The order of the levels of a potential that changes its power

In the continuum in three dimensions, H = −∇² + V(r) (ħ = 1, mass ½), with V(r) = 4r arctan(r). A level's label starts with its number of radial nodes plus one. In what order do the lowest levels come, and how short a proof does each step have?

Bounds are rounded outwards (lower ones down, upper ones up), and each staircase's heights away from the curve that it bounds, sometimes with an extra margin. Gaps between levels come from the printed numbers.

At a fixed energy ε, the reduced radial function obeys w″ = Qw, with Q = ℓ(ℓ + 1)/r² + (V − ε). By Sturm's theorem its zeros count the sector's levels below ε, and raising Q can only remove zeros. So a staircase above Q can prove that one level is below ε, and a staircase below Q that the next is above. The table lists consecutive levels from a validated integration, with the running number of states, not counting spin. It then gives the uncertified kinetic energy, the gap to the next level, between the middles of their intervals and relative to the lower one's kinetic energy, a separating ε, and the fewest steps found for the two staircases, with at most 60 each and round radii.

level | E between | states | ⟨T⟩ | gap | ε | steps
1s | 5.162 and 5.163 | 1 | 2.29 | 132% | 7 | 4 + 3
1p | 8.194 and 8.195 | 4 | 3.51 | 71% | 9.4 | 9 + 5
2s | 10.671 and 10.672 | 5 | 4.38 | 7.1% | – | none found
1d | 10.983 and 10.984 | 10 | 4.57 | 48% | 12.1 | 9 + 8
2p | 13.183 and 13.184 | 13 | 5.32 | 7.5% | 13.4 | 59 + 30
1f | 13.583 and 13.584 | 20 | 5.53 | 32% | 14.5 | 9 + 10
3s | 15.364 and 15.365 | 21 | 6.07 | 3.7% | – | none found
2d | 15.586 and 15.587 | 26 | 6.19 | 7.2% | 15.8 | 57 + 20
1g | 16.029 and 16.030 | 35 | 6.41 | – | – | –

Three of these pairs of staircases are written out below. On a step of height ±k², let a be k times its length. Then y = w′/w becomes k(y + k tanh a)/(k + y tanh a) for +k², and k(y − k tan a)/(k + y tan a) for −k². w starts at zero, and the last step adds a zero if it's entered with y < −k. A wall is an infinitely high step, which starts w at zero or ends the count. Each row gives the radius where a step ends, its height (proved in interval arithmetic), a, the new y and the zeros so far. The proof itself uses unrounded a and y.

For 1p < 9.4, Q = 2/r² − 9.4 + 4r arctan(r), and a staircase above Q must give at least one zero:
r | height | a | y | zeros
0.255 | wall | – | ∞ | 0
0.47 | 21.62 | 0.9997 | 6.106 | 0
0.68 | 0.49 | 0.1470 | 2.731 | 0
1.3 | −3.45 | 1.152 | −0.3342 | 0
1.5 | −2.61 | 0.3231 | −0.9403 | 0
1.75 | −1.38 | 0.2937 | −1.709 | 0
2.1 | 0.52 | 0.2524 | −3.698 | 0
3.1 | 6.42 | 2.534 | 2.711 | 1
∞ | wall | – | – | 1

For 2s > 9.4, Q = 4r arctan(r) − 9.4, and a staircase below Q must give at most one zero:
r | height | a | y | zeros
1.25 | −9.41 | 3.834 | 3.695 | 1
1.6 | −4.92 | 0.7763 | 0.5754 | 1
1.95 | −2.93 | 0.5991 | −0.4826 | 1
2.35 | −0.85 | 0.3688 | −1.052 | 1
∞ | 1.58 | – | k ≈ 1.257 | 1

For 1d < 12.1, Q = 6/r² − 12.1 + 4r arctan(r), and a staircase above Q must give at least one zero:
r | height | a | y | zeros
0.41 | wall | – | ∞ | 0
0.65 | 24.24 | 1.182 | 5.946 | 0
0.85 | 3.6 | 0.3795 | 3.107 | 0
1.05 | −1.4 | 0.2366 | 1.727 | 0
1.6 | −3.25 | 0.9915 | −0.4173 | 0
1.95 | −1.96 | 0.4900 | −1.384 | 0
2.35 | −0.02 | 0.05657 | −3.123 | 0
3.4 | 5.9 | 2.550 | 2.678 | 1
∞ | wall | – | – | 1

For 2p > 12.1, Q = 2/r² − 12.1 + 4r arctan(r), and a staircase below Q must give at most one zero:
r | height | a | y | zeros
0.32 | 7.82 | 0.8949 | 3.918 | 0
0.52 | −3.71 | 0.3852 | 1.719 | 0
1.65 | −7.01 | 2.992 | 2.349 | 1
1.95 | −4.6 | 0.6434 | 0.4065 | 1
2.2 | −3.02 | 0.4345 | −0.3608 | 1
2.45 | −1.62 | 0.3182 | −0.8603 | 1
2.8 | −0.18 | 0.1485 | −1.326 | 1
∞ | 1.9 | – | k ≈ 1.378 | 1

For 1f < 14.5, Q = 12/r² − 14.5 + 4r arctan(r), and a staircase above Q must give at least one zero:
r | height | a | y | zeros
0.61 | wall | – | ∞ | 0
0.89 | 19.09 | 1.223 | 5.197 | 0
1.1 | 3.24 | 0.3780 | 2.863 | 0
1.3 | −0.91 | 0.1908 | 1.696 | 0
2 | −2.64 | 1.137 | −0.5576 | 0
2.3 | −1.55 | 0.3735 | −1.268 | 0
2.65 | 0.04 | 0.07000 | −2.252 | 0
3.4 | 4.02 | 1.504 | 25.06 | 1
∞ | wall | – | – | 1

For 3s > 14.5, Q = 4r arctan(r) − 14.5, and a staircase below Q must give at most two zeros:
r | height | a | y | zeros
1 | −14.6 | 3.821 | 4.731 | 1
1.3 | −11.4 | 1.013 | −0.2095 | 1
1.95 | −9.8 | 2.035 | 5.332 | 2
2.2 | −6 | 0.6124 | 1.428 | 2
2.4 | −4.5 | 0.4243 | 0.3603 | 2
2.55 | −3.3 | 0.2725 | −0.1396 | 2
2.75 | −2.3 | 0.3033 | −0.6325 | 2
3 | −1.1 | 0.2622 | −1.090 | 2
3.3 | 0.4 | 0.1897 | −1.436 | 2
∞ | 2.3 | – | k ≈ 1.517 | 2